Four electrons in a harmonic trap with a dimple, in one dimension

Four electrons (ħ = m = 1) move in the continuum on the whole line, in the potential v(x) = 0.125x² − exp(−(x − 0.25)²). They have the softened Coulomb repulsion w(r) = 1/√(r² + 1). E is the lowest singlet, and E′ the lowest triplet.

Bounds, including those on v, orbital energies and Onsager's cost, are rounded outwards (lower ones down, upper ones up). Gaps and the percentage recovered come from the printed numbers.

Cutting the line at ±8 with Neumann conditions can only lower E, and v ≥ 7.999 outside. With one, two, three or four electrons out there, their repulsion dropped and the rest bounded as below, the energy is at least 1.567 + 7.999 = 9.566, −0.023 + 2 × 7.999 = 15.975, −0.394 + 3 × 7.999 = 23.603 or 4 × 7.999 = 31.996. So a lower bound for |x| < 8 holds on the whole line, up to 9.566.

Inside the cuts, orbitals 1 to 5 have energies of at least −0.394, 0.517, 1.084, 1.603, 2.122. Dropping w gives E ≥ −2 × 0.394 + 2 × 0.517 = 0.246.

Onsager: w is positive definite, so the four electrons with countercharges 0.9, 1, 1 and 0.9 at −2, −0.5, 0.5 and 1.75 have energy ≥ 0, self-terms included. In place of their repulsion, v gains 0.9w(|x + 2|) + w(|x + 0.5|) + w(|x − 0.5|) + 0.9w(|x − 1.75|), at a cost of ½(4 + 0.9² + 1² + 1² + 0.9²)w(0) + w(1) + 0.9w(1.25) + 0.9w(1.5) + 0.9w(2.25) + 0.9w(2.5) + 0.81w(3.75) ≤ 6.488. The new levels inside the cuts give E ≥ 2 × 2.121 + 2 × 2.677 − 6.488 = 3.108, recovering 83% of w's effect (about 3.44).

A preliminary trial state gives E ≤ 3.69. Bazley's inequality w ≥ P[P(w + c)⁻¹P]⁻¹P − c holds for any projection P and shift c > 0. If P keeps the orbital products with energy under the cutoff 3.69 + 6c, all others stay at or above 3.69, and a finite matrix gives the bound. Projected singly, the pairs in the orbitals (1,1,2,2), even or odd under exchange, would trade means for harmonic means:
pair | number | ⟨w⟩ | 1/⟨1/(w + 0.2)⟩ − 0.2
(1,1) even | 1 | 0.785 | 0.743
(1,2) odd | 3 | 0.623 − 0.097 ≈ 0.526 | 0.490
(1,2) even | 1 | 0.623 + 0.097 ≈ 0.720 | 0.664
(2,2) even | 1 | 0.596 | 0.509
First order is about 0.246 + 0.785 + 3 × 0.526 + 0.720 + 0.596 ≈ 3.925. The cutoff 4.89 keeps 68 singlets and gives 3.676. The best trial state's main configurations in the first eight orbitals have these uncertified weights.
orbitals | energy | in that matrix's lowest state | in the best trial state
(1,1,2,2) | −2 × 0.394 + 2 × 0.517 = 0.246 | 0.7762 | 0.7743
(1,1,2,4) | −2 × 0.394 + 0.517 + 1.603 = 1.332 | 0.1454 | 0.1461
(1,2,2,3) | −0.394 + 2 × 0.517 + 1.084 = 1.724 | 0.0344 | 0.0353
(1,1,3,3) | −2 × 0.394 + 2 × 1.084 = 1.380 | 0.0303 | 0.0303
(1,1,2,3) | −2 × 0.394 + 0.517 + 1.084 = 0.813 | 0.0073 | 0.0074
(1,1,4,4) | −2 × 0.394 + 2 × 1.603 = 2.418 | 0.0023 | 0.0023
(1,1,3,5) | −2 × 0.394 + 1.084 + 2.122 = 2.418 | 0.0011 | 0.0011
all others | – | 0.0030 | 0.0032

Rayleigh–Ritz with walls at ±8 gives upper bounds, and gaps are relative to w's effect, 3.44.
c | cutoff | Neumann states | lower | upper | gap | time
0.2 | 4.89 | 68 | 3.6763 | 3.6839 | 0.22% | 70 ms
0.5 | 6.69 | 182 | 3.6810 | 3.6833 | 0.067% | 0.12 s
1 | 9.69 | 671 | 3.68258 | 3.68300 | 0.012% | 0.50 s
So 3.68258 ≤ E ≤ 3.68300. The trial state has ⟨Σw⟩ ≈ 3.17 and largest natural occupations 1.995, 1.928, 0.070, 0.006.

The same method encloses the other states.
state | bound without w (inside the cuts) | main orbitals and weight | lower | upper | minus E
lowest triplet | 0.813 | (1,1,2,3), 82% | 3.92015 | 3.92058 | [0.23715, 0.23800]
lowest quintet | 2.810 | (1,2,3,4), 89% | 5.27596 | 5.27612 | [1.59296, 1.59354]
The ratio of the quintet's excitation energy to the triplet's lies in [6.693, 6.720].

Other repulsions give:
w | E | E′ − E
0.1/√(r² + 1) | [0.61300, 0.61302] | [0.52973, 0.52981]
0.25/√(r² + 1) | [1.15280, 1.15300] | [0.47524, 0.47562]
0.5/√(r² + 1) | [2.02871, 2.02906] | [0.38851, 0.38925]
1.5/√(r² + 1) | [5.19421, 5.19494] | [0.12466, 0.12719]